Proving Temple's hypothesis for ¹Σ⁺, ³Σ⁺ and ³Π in He₃H⁵⁺ (line, R = 1.25 bohr)

Two electrons move in the continuum around fixed nuclei: He(1), He(2), H and He(3) lie on a line in that order, with spacing R, where R = 1.25. In atomic units Ĥ = h₁ + h₂ + 1/r₁₂, with h = −∇²/2 − 2/r_He(1) − 2/r_He(2) − 1/r_H − 2/r_He(3). Energies omit the nuclear repulsion, 2·2/1.25 + 4/1.25 + 2/2.5 + 4/2.5 + 4/3.75 ≈ 9.867. The point group is C∞v, of whose rotations about the z axis only multiples of 45° are used to sort the states. In each of the sectors ¹Σ⁺ (totally symmetric), ³Σ⁺ and ³Π (transforming like x), the levels are E₀ ≤ E₁ ≤ …, with each multiplet counted once. How much repulsion must a bound on E₁ keep for Temple's inequality to bound E₀?

Bounds are rounded outwards (lower ones and ρ down, upper ones up). Gaps and widths come from the printed numbers, and the gaps are rounded up.

For a normalized ψ of K symmetrized correlated Gaussians, λ = ⟨Ĥ⟩ is an upper bound and r = (Ĥ − λ)ψ is the residual. If λ < ρ ≤ E₁, then (Ĥ − E₀)(Ĥ − ρ) ≥ 0, which gives Temple's E₀ ≥ λ − ‖r‖²/(ρ − λ). Even with half its kinetic energy, h is certified to stay above −8.2. So with T the electrons' kinetic energy and any s > 0, Ĥ + c ≥ (T + s)/2 for c = 16.4 + s/2. Dividing the product by Ĥ + c discounts the residual's short wavelengths, and gives the weighted bound E₀ ≥ λ − μ(ρ + c)/(ρ − λ) for a certified μ ≥ 2⟨r|(T + s)⁻¹|r⟩. Both norms are rounded up far enough to cover the rounding of λ.

The states of h below −1.2 are counted by the eigenvalues above 1 of its Birman–Schwinger kernel. Expanding that in 2024 Sturmians, with a bound on the rest, shows that eigenvalue number 27 is at most 0.973, so there are only 26: 10×σ + 5×π + 2×δ + φ. Gaussian orbitals |i⟩ approximate those, and 2×π + 2×σ more, marked °, allow for correlation. Bounds on their residuals prove h ≥ Σ eᵢ|i⟩⟨i| − 1.2(1 − P), where P projects on all 32. These are the main ones used below, with their radius about the centre of charge, their mean inverse distance from each kind of centre (which shows where they sit) and their e:

orbital | √⟨r²⟩ | ⟨1/r_He(1)⟩ | ⟨1/r_He(2)⟩ | ⟨1/r_H⟩ | ⟨1/r_He(3)⟩ | e
1σ | 1.16 | 1.09 | 1.86 | 0.75 | 0.39 | −5.318
2σ | 1.73 | 0.72 | 0.61 | 1.04 | 1.31 | −4.380
3σ | 1.82 | 1.31 | 0.96 | 0.65 | 0.91 | −3.982
4σ | 1.73 | 0.60 | 0.92 | 1.12 | 0.96 | −2.923
1π | 1.7 | 0.58 | 0.78 | 0.63 | 0.41 | −2.846
2π | 2.2 | 0.49 | 0.52 | 0.59 | 0.56 | −2.283
7σ | 3.2 | 0.47 | 0.47 | 0.42 | 0.46 | −1.768
3π | 2.8 | 0.46 | 0.49 | 0.46 | 0.43 | −1.743
5π | 3.8 | 0.32 | 0.34 | 0.37 | 0.34 | −1.331
7π° | 2.7 | 0.71 | 0.72 | 0.52 | 0.41 | −0.672

Without repulsion a configuration has its bare energy, the sum of its e. A state with an electron outside P is only known to lie above −5.318 − 1.2 = −6.518, a ceiling on every bound from these orbitals. Bazley's projection restores part of the repulsion: by Cauchy–Schwarz, 1/r₁₂ is at least the operator that is (Q r₁₂ Q)⁻¹ on a set Q of configurations and 0 elsewhere, so that replacement lowers every level. A bound is set either by an eigenvalue of the matrix inside Q or by something left outside. Q starts from the lowest two configurations. Each later step adds the lowest one outside if that holds the bound down, and otherwise the one that gains most at that step. The first few give a certificate: with their bare energies D on a diagonal and a rounded matrix M ≥ Q r₁₂ Q, completing squares in D + M⁻¹ − x leaves as many negative ones as there are eigenvalues below x. That is done with the exact M⁻¹ and shown rounded, without terms under 0.0005, and rounding M and x can leave it a little below the table's row for the same configurations. The conclusions use each table's last row, and not these short certificates. Each table also shows how far below λ the two bounds on E₀ fall with that ρ, rounded up.

¹Σ⁺ has 12·13/2 (σ⊗σ) + 7·8/2 (π⊗π) + 2·3/2 (δ⊗δ) + 1·2/2 (φ⊗φ) = 110 configurations. With K = 256 (60 s), λ = −9.587381, ‖r‖² = 0.257, s = 2, c = 17.4 and μ = 3.49×10⁻⁵.

added to Q | its bare energy | ρ set by | ρ | ρ − λ | Temple gap | weighted gap
nothing |  | 1σ 2σ | −9.698 | −0.110619 | no bound | no bound
(1σ)² | −5.318 − 5.318 = −10.636 | 1σ 2σ | −9.698 | −0.110619 | no bound | no bound
1σ 2σ | −5.318 − 4.380 = −9.698 | 1σ 3σ | −9.300 | 0.287381 | 0.895 | 0.000984
1σ 3σ | −5.318 − 3.982 = −9.300 | Q's matrix | −9.194 | 0.393381 | 0.654 | 0.000729
1σ 4σ | −5.318 − 2.923 = −8.241 | Q's matrix | −9.177 | 0.410381 | 0.627 | 0.000700
(3σ)² | −3.982 − 3.982 = −7.964 | Q's matrix | −9.171 | 0.416381 | 0.618 | 0.000690
(2σ)² | −4.380 − 4.380 = −8.760 | Q's matrix | −9.167 | 0.420381 | 0.612 | 0.000684
all 110 |  | Q's matrix | −9.149 | 0.438381 | 0.587 | 0.000657

In this order it takes two configurations to lift ρ above λ. For the first three, with x = −9.195:

rows of M | rows of M⁻¹, to four decimals | diagonal of D + M⁻¹ − x
1.134  −0.150  0.230 | 0.9088  0.0309  −0.1127 | −0.5322
−0.150  1.991  −0.663 | 0.0309  0.5797  0.2255 | 0.0767
0.230  −0.663  1.673 | −0.1127  0.2255  0.7026 | 0.5976

The quadratic form is about 0.598(v₃ − 0.189v₁ + 0.377v₂)² − 0.553(v₁ − 0.133v₂)² + 0.0014v₂². Outside Q nothing is below (2σ)² at −8.760, so E₁ ≥ −9.195, against the table's −9.194.

³Σ⁺ has 12·11/2 (σ⊗σ) + 7·6/2 (π⊗π) + 2·1/2 (δ⊗δ) = 88 configurations. With K = 256 (59 s), λ = −9.231601, ‖r‖² = 0.239, s = 2, c = 17.4 and μ = 2.57×10⁻⁵.

added to Q | its bare energy | ρ set by | ρ | ρ − λ | Temple gap | weighted gap
nothing |  | 1σ 3σ | −9.300 | −0.068399 | no bound | no bound
1σ 2σ | −5.318 − 4.380 = −9.698 | Q's matrix | −9.267 | −0.035399 | no bound | no bound
1σ 3σ | −5.318 − 3.982 = −9.300 | Q's matrix | −8.749 | 0.482601 | 0.496 | 0.000461
2σ 4σ | −4.380 − 2.923 = −7.303 | Q's matrix | −8.739 | 0.492601 | 0.486 | 0.000452
3σ 4σ | −3.982 − 2.923 = −6.905 | Q's matrix | −8.734 | 0.497601 | 0.481 | 0.000448
1σ 7σ | −5.318 − 1.768 = −7.086 | Q's matrix | −8.730 | 0.501601 | 0.477 | 0.000445
1σ 4σ | −5.318 − 2.923 = −8.241 | Q's matrix | −8.726 | 0.505601 | 0.473 | 0.000441
all 88 |  | Q's matrix | −8.706 | 0.525601 | 0.455 | 0.000426

In this order it takes two configurations to lift ρ above λ. For the first three, with x = −8.74:

rows of M | rows of M⁻¹, to four decimals | diagonal of D + M⁻¹ − x
2.320  −0.422  −0.059 | 0.4501  0.1009  0.0261 | −0.5079
−0.422  1.955  −0.282 | 0.1009  0.5442  0.0757 | −0.0158
−0.059  −0.282  2.106 | 0.0261  0.0757  0.4857 | 1.9227

The quadratic form is about 1.923(v₃ + 0.014v₁ + 0.039v₂)² − 0.508(v₁ − 0.197v₂)² + 0.0009v₂². Outside Q nothing is below 2σ 3σ at −8.362, so E₁ ≥ −8.74, against the table's −8.739.

³Π has 12·7 (σ⊗π) + 7·2 (π⊗δ) + 2·1 (δ⊗φ) = 100 configurations. With K = 256 (100 s), λ = −7.56624, ‖r‖² = 0.164, s = 5, c = 18.9 and μ = 5.21×10⁻⁵. This ψ also reaches ³Φ, which Bazley's bound puts above −6.518.

added to Q | its bare energy | ρ set by | ρ | ρ − λ | Temple gap | weighted gap
nothing |  | 1σ 2π | −7.601 | −0.03476 | no bound | no bound
1σ 1π | −5.318 − 2.846 = −8.164 | 1σ 2π | −7.601 | −0.03476 | no bound | no bound
1σ 2π | −5.318 − 2.283 = −7.601 | 2σ 1π | −7.226 | 0.34024 | 0.483 | 0.00179
2σ 1π | −4.380 − 2.846 = −7.226 | Q's matrix | −7.172 | 0.39424 | 0.416 | 0.00155
1σ 5π | −5.318 − 1.331 = −6.649 | Q's matrix | −7.164 | 0.40224 | 0.408 | 0.00153
1σ 7π° | −5.318 − 0.672 = −5.990 | Q's matrix | −7.159 | 0.40724 | 0.403 | 0.00151
2σ 3π | −4.380 − 1.743 = −6.123 | Q's matrix | −7.156 | 0.41024 | 0.400 | 0.00150
all 100 |  | Q's matrix | −7.142 | 0.42424 | 0.387 | 0.00145

In this order it takes two configurations to lift ρ above λ. For the first three, with x = −7.173:

rows of M | rows of M⁻¹, to four decimals | diagonal of D + M⁻¹ − x
1.847  −0.256  −0.018 | 0.5497  0.0589  0.0077 | −0.4413
−0.256  2.407  −0.142 | 0.0589  0.4232  0.0257 | −0.0048
−0.018  −0.142  2.377 | 0.0077  0.0257  0.4223 | 0.3693

The quadratic form is about −0.441(v₁ − 0.133v₂ − 0.017v₃)² + 0.369(v₃ + 0.072v₂)² + 0.0012v₂². Outside Q nothing is below 1σ 3π at −7.061, so E₁ ≥ −7.173, against the table's −7.172.

Below, E₀ is enclosed by λ and the smallest gap. Separate Ritz calculations bound E₁ from above. The width of E₀'s enclosure is given relative to the ionization energy (the ion's ground energy, from a separate trial function, less this level's upper bound: −5.316 + 9.587 = 4.271 for ¹Σ⁺, −5.316 + 9.231 = 3.915 for ³Σ⁺, −5.316 + 7.566 = 2.250 for ³Π).

sector | leading configurations of E₀ → E₁ (uncertified) | E₀ | width | E₁ | E₁ − E₀
¹Σ⁺ | (1σ)² (89%) → 1σ 2σ (81%) | [−9.588038, −9.587381] | 0.015% | [−9.149, −9.121] | [0.438, 0.468]
³Σ⁺ | 1σ 2σ (94%) → 1σ 3σ (94%) | [−9.232027, −9.231601] | 0.011% | [−8.706, −8.683] | [0.525, 0.550]
³Π | 1σ 1π (95%) → 1σ 2π (93%) | [−7.56769, −7.56624] | 0.064% | [−7.142, −7.124] | [0.424, 0.444]

The second Ritz value of ψ's Gaussians, −7.119 in ³Π, is above E₁ and would be a false ρ. The lowest triplet is ³Σ⁺, as the same methods give ³Π ≥ −7.56769, ³Δ ≥ −6.733 and at least −6.518 in every other sector.